Moment hierarchy for the spin-1/2 XXZ model in a field on a five-coordinated hexagonal net, J = (0.5, 0.5, −1), Δ = 2, h = 2

Spins 1/2 with Pauli matrices X, Y, Z sit on an infinite five-coordinated hexagonal net. Its 3D cell has six sites (A1 to A6), and A4(−1,−1,−1) is A4 shifted by (−1,−1,−1) cells. Each cell's 15 bonds form three symmetry classes:
class 1, J₁ = 0.5: A1–A2, A1–A3, A2–A4(−1,−1,−1), A3–A5(0,−1,1), A4–A6, A5–A6(−1,0,0) (making chains)
class 2, J₂ = 0.5: A1–A6, A2–A5, A3–A4(0,−1,0) (making dimers)
class 3, J₃ = −1: A1–A4, A1–A5, A2–A3(−1,0,−1), A2–A6(−1,0,0), A3–A6, A4–A5(0,0,1) (making chains)
H = Σ J (XᵢXⱼ + YᵢYⱼ + Δ ZᵢZⱼ) − h Σ Zᵢ counts each bond once, with Δ = 2 and h = 2. Bound the ground-state energy per site, e.

Bounds and proved ranges are rounded outwards (lower ends down, upper ends up), and a tiny safety margin can shift even round values. Gaps and percentages come from the printed numbers.

Let t₁, t₂, t₃ be the means of ⟨XX + YY⟩ over each class, z₁, z₂, z₃ those of ⟨ZZ⟩ over each class and m that of ⟨Z⟩ over the sites. Then e = 0.5 t₁ + 0.25 t₂ − t₃ + z₁ + 0.5 z₂ − 2z₃ − 2m. Averaged over spin rotations about z, a bond has ⟨XX⟩ = ⟨YY⟩ = t/2. Let each bond take the field (4/7)|J| from each end. One bond splits into blocks with ZZ = −1 and 1, with levels −2, 0, 3/7, 11/7 in classes 1 and 2; 0, 4, −22/7, −6/7 in class 3. Term by term, e ≥ −(3/2) × 2 − 22/7 > −6.1429.

Any state bounds e from above. These repeat a unit along the given cell vectors, perhaps with commuting or disjoint gates on top, so that interval arithmetic can evaluate them on the infinite lattice.
optimized unit | repeated by | e ≤
six unentangled spins | (1,0,0) (0,1,0) (0,0,1) | −3.5 + 10⁻⁶
six spins with 15 commuting gates exp(−iθSᶻSᶻ), one a bond, in local axes | (1,0,0) (0,1,0) (0,0,1) | −3.5696
one 12-site cluster | (1,1,−1) (1,0,0) (0,1,1) | −3.5431
one 16-site and one 8-site cluster joined by five 4-site gates | (1,2,0) (1,0,0) (0,0,2) | −3.5688

The matrix ⟨P†Q⟩ over any list of operators is positive semidefinite in every state. A ground state averaged over symmetries keeps its energy, so entries can be equated under translations and 6 point operations, and many vanish or coincide by spin symmetries and time reversal. Optimizing over the remaining entries, or moments, is a semidefinite program, whose dual certificate is verified in interval arithmetic. The list is centred on A1, with 1 included, and reach is the sum of an operator's sites' distances from the centre, in bonds. For example, with A1, A2, A6, A4 as sites 0 to 3, the matrix's real part includes
P \ Q | X₀ | X₁ | X₂ | iZ₀Y₂ | iZ₀Y₃
X₀ | 1 | (1/2)t₁ | (1/2)t₂ | (1/2)t₂ | (1/2)t₃
X₁ | (1/2)t₁ | 1 | ⟨X₁X₂⟩ | 0 | 0
X₂ | (1/2)t₂ | ⟨X₁X₂⟩ | 1 | −z₂ | 0
iZ₀Y₂ | (1/2)t₂ | 0 | −z₂ | 1 | (1/2)t₁
iZ₀Y₃ | (1/2)t₃ | 0 | 0 | (1/2)t₁ | 1

rung | operators added (how many) | moments | e ≥ | relative gap to −3.5696 | seconds
1 | X, Y, Z to reach 1 (18); H's own bond strings to reach 1 (15) | 46 | −3.6967 | 3.6% | <0.1
2 | X, Y, Z to reach 2 (57); H's own bond strings to reach 3 (66) | 985 | −3.6959 | 3.5% | 0.5
3 | other Pauli strings on bonds to reach 2 (48) | 1173 | −3.6037 | 0.96% | 0.8
4 | other Pauli strings on bonds to reach 3 (132); products of spins two steps apart to reach 2 (180) | 4447 | −3.5801 | 0.29% | 22
Three-spin products live on connected triples.

Starting from rung 3's −3.6037, each group of operators is either dropped or extended by one shell, and the extensions' gains were used to choose rung 4:
operators | e ≥ if dropped | next reach (how many) | moments | e ≥ if extended
X, Y, Z | −3.6684 | 3 (159) | 2137 | −3.5949
H's own bond strings | −3.6115 | 4 (87) | 1584 | −3.6036
other Pauli strings on bonds | −3.6959 | 3 (132) | 1922 | −3.5912
products of spins two steps apart | absent | 2 (180) | 3078 | −3.5824
three-spin products | absent | 2 (270) | 3038 | −3.5804
Dropping other Pauli strings on bonds costs most, 0.0922 or 270% of that rung's gap. Of the extensions that were run, that of three-spin products gains most, 0.0233 or 68% of that rung's gap.

Rung 4 raises the −6.1429 found by hand to −3.5801, with a separate certificate that isn't printed. So −3.5801 ≤ e ≤ −3.5696, which is 0.0696 to 0.0801 below the unentangled state's −3.5. Diagonalizing 12 sites with periods (1,1,−1) (1,0,0) (0,1,1) gives an uncertified −3.5832, which the lower bound rules out for the infinite lattice. Minimizing and maximizing a mean under rung 3 and e ≤ −3.5696 bounds it too.
symmetry-averaged mean | rung 4, uncertified | best trial state | proved range
t₁ | −0.218 | −0.179 | −0.487 to −0.093
t₂ | −0.230 | −0.193 | −0.535 to −0.036
t₃ | 0.021 | 0.009 | not run
z₁ | −0.974 | −0.982 | not run
z₂ | −0.975 | −0.984 | not run
z₃ | 0.964 | 0.974 | not run
m | 0.001 | 0.000 | −0.009 to 0.072
XX on A1–A4(0,0,−1) (2 steps) | 0.006 | not run | −0.058 to 0.086
XX on A1–A2(1,0,0) (2 steps) | −0.018 | not run | −0.159 to 0.101
XX on A1–A2(0,0,1) (3 steps) | −0.015 | not run | −0.307 to 0.276
XX on A1–A3(−1,0,0) (3 steps) | −0.022 | not run | not run
XX on A1–A5(0,−1,0) (4 steps) | 0.006 | not run | not run

At other values of h, rung 3 and a state with commuting gates, its repeating unit and angles chosen afresh for each row, give these bounds, beside some of the rung's uncertified means:
h | e ≥ | e ≤ | relative gap | m | XX on A1–A4(0,0,−1)
0.5 | −3.5985 | −3.5696 | 0.81% | 0.001 | 0.02
1 | −3.5994 | −3.5696 | 0.83% | 0.002 | 0.02
1.5 | −3.6009 | −3.5696 | 0.88% | 0.004 | 0.02
2.5 | −3.6115 | −3.5696 | 1.2% | 0.03 | 0.03
3 | −3.6514 | −3.4999 | 4.3% | 0.15 | 0.06
4 | −4.5001 | −4.4999 | 0.0044% | 1.00 | 0.00